The ground-state spin of Fe₈ as a sulfide-bridged singly bridged double cubane

Sites 1, 2, 3, 6, 7, 8 are Fe²⁺ (s = 2); sites 4, 5 are Fe³⁺ (s = 5/2). H = Σ J Sᵢ·Sⱼ over 13 bonds (model values, cm⁻¹):
J = 400 on 4–5
J = 200 on 1–4, 2–4, 3–4, 5–6, 5–7, 5–8
J = 100 on 1–2, 1–3, 2–3, 6–7, 6–8, 7–8
Without diagonalizing, which total spin from 0 to 17 has the least energy E(S)? M is the total Sᶻ.

Bounds are rounded outwards (lower ones down, upper ones up). Differences and the percentage come from the printed bounds.

Lieb–Mattis fails on the loop 1–2–3–1, with its 3 antiferromagnetic bonds. A best collinear state turns 4, 6, 7, 8 down and frustrates 1–2, 1–3, 2–3, 6–7, 6–8, 7–8, for an energy −10900 + 2×2400 = −6100 and |M| = 0.

S(A) sums the spins on the sites A, and a ⊗ b → c gives the sizes of two spins and of their sum. In a coupled state Sᵢ acts as gᵢS(A) (projection theorem), with g = 1 at first. Joining A to B adds the energy K times the product S(A)·S(B), where K = Σ J gᵢgⱼ over the bonds between them:
  Align S(2,3) to 4: g = 1/2, inner bonds 100×4 = 400.
  Align S(6,7) to 4: g = 1/2, inner bonds 100×4 = 400.
  S₁ with S(2,3), 2 ⊗ 4 → 5: product (30 − 6 − 20)/2 = 2, K = 2×100×(1/2) = 100, energy 200; g scales by (6 + 2)/30 = 4/15 and 11/15.
  S(6,7) with S₈, 4 ⊗ 2 → 5: product (30 − 20 − 6)/2 = 2, K = 2×100×(1/2) = 100, energy 200; g scales by (20 + 2)/30 = 11/15 and 4/15.
  S₄ with S(6,7,8), 5/2 ⊗ 5 → 15/2: product (63.75 − 8.75 − 30)/2 = 12.5, K = 0, energy 0; g scales by (8.75 + 12.5)/63.75 = 1/3 and 2/3.
  S(1,2,3) with S₅, 5 ⊗ 5/2 → 15/2: product (63.75 − 30 − 8.75)/2 = 12.5, K = 0, energy 0; g scales by (30 + 12.5)/63.75 = 2/3 and 1/3.
  S(1,2,3,5) with S(4,6,7,8), 15/2 ⊗ 15/2 → 0: product (0 − 63.75 − 63.75)/2 = −63.75, K = 2×200×(8/45)×(1/3) + 4×200×(11/45)×(1/3) + 400×(1/3)×(1/3) = 400/3, energy −8500.
So min E ≤ 2×400 + 2×200 − 8500 = −7300, with S = 0. DMRG finds nothing lower, which leaves E(0) ≤ −7300. Any sector with a lower bound above that is out.

Split H − 450M into solvable pieces, whose minima add up to a lower bound. M′ is a piece's own M:
  50 S₄·S(1,5) is least at 5/2 ⊗ 9/2 → 2: 50×(−13.75) = −687.5; likewise S₄·S(2,5), S₄·S(3,5), S₅·S(4,6), S₅·S(4,7) and S₅·S(4,8)
  50 S₄·S(1,2,3,5) is least at 5/2 ⊗ 17/2 → 6: 50×(−23.75) = −1187.5; likewise S₅·S(4,6,7,8)
  50 S(1,2,3,4)² − 450M′ is least at spin 7/2: 50×15.75 − 450×(7/2) = −787.5; likewise S(5,6,7,8)²
Bonds in several pieces get their full J: 100 + 2×50 = 200 on 1–4; 8×50 = 400 on 4–5 (and bonds equivalent by symmetry). The pieces' fields total 450 on every site. Subtract the squares' s(s+1) terms, 2675. The sum is −6×687.5 − 2×1187.5 − 2×787.5 − 2675 = −10750, so at M = S, E(S) ≥ −10750 + 450S. That reaches −7300 at S ≈ 7.67, and excludes S ≥ 8.

A moment bound minimizes ⟨H⟩ requiring only ⟨O†O⟩ ≥ 0 for spin polynomials O of a given degree (at degree 3, scalars and vectors on connected sites), and that S² acts as S(S+1) in the moments used. Optimality adds two facts about a sector's lowest state: ⟨[H, Sᵢ·Sⱼ×Sₖ]⟩ = 0, and ⟨[O, [H, O]]⟩ ≥ 0 for O = Σ c Sᵢ·Sⱼ. Certified bounds on E(S) (costs are for S = 0), with a dash where one wasn't run:
S | multiplets | degree 1 (5 moments, <0.1 s) ≥ | degree 2 (37, <0.1 s) ≥ | + optimality (37, 0.1 s) ≥ | + degree 3 (111, 0.5 s) ≥ | trial ≤
0 | 1325 | −8800.1 | −7325.1 | −7325.1 | −7325.1 | −7300.0
1 | 3785 | −8755.6 | −7281.6 | −7281.6 | −7280.0 | −7276.2
2 | 5720 | −8666.7 | −7194.7 | – | – | –
3 | 6910 | −8533.4 | −7064.4 | – | – | –
4 | 7285 | −8355.6 | −6890.7 | – | – | –
5 | 6925 | −8133.4 | −6673.5 | – | – | –
6 | 6025 | −7866.7 | −6412.9 | – | – | –
7 | 4831 | −7555.6 | −6108.8 | – | – | –
The spins not listed are already excluded.

Degree 1 removes none; degree 2 removes S = 1 to 7. E(0) is enclosed to 25.1 cm⁻¹ (0.34% of 7300). So the ground state has S = 0, as the collinear state suggests. The lowest level of another spin lies between −7280 + 7300 = 20 and −7276.2 + 7325.1 = 48.9 cm⁻¹ higher.

Uncertified, symmetrized ⟨Sᵢ·Sⱼ⟩ at S = 0 in the last relaxation (trial state in brackets), for one bond of each symmetry class: 1.12 (2.00) on 1–2, −4.29 (−4.72) on 1–4, −7.14 (−7.08) on 4–5.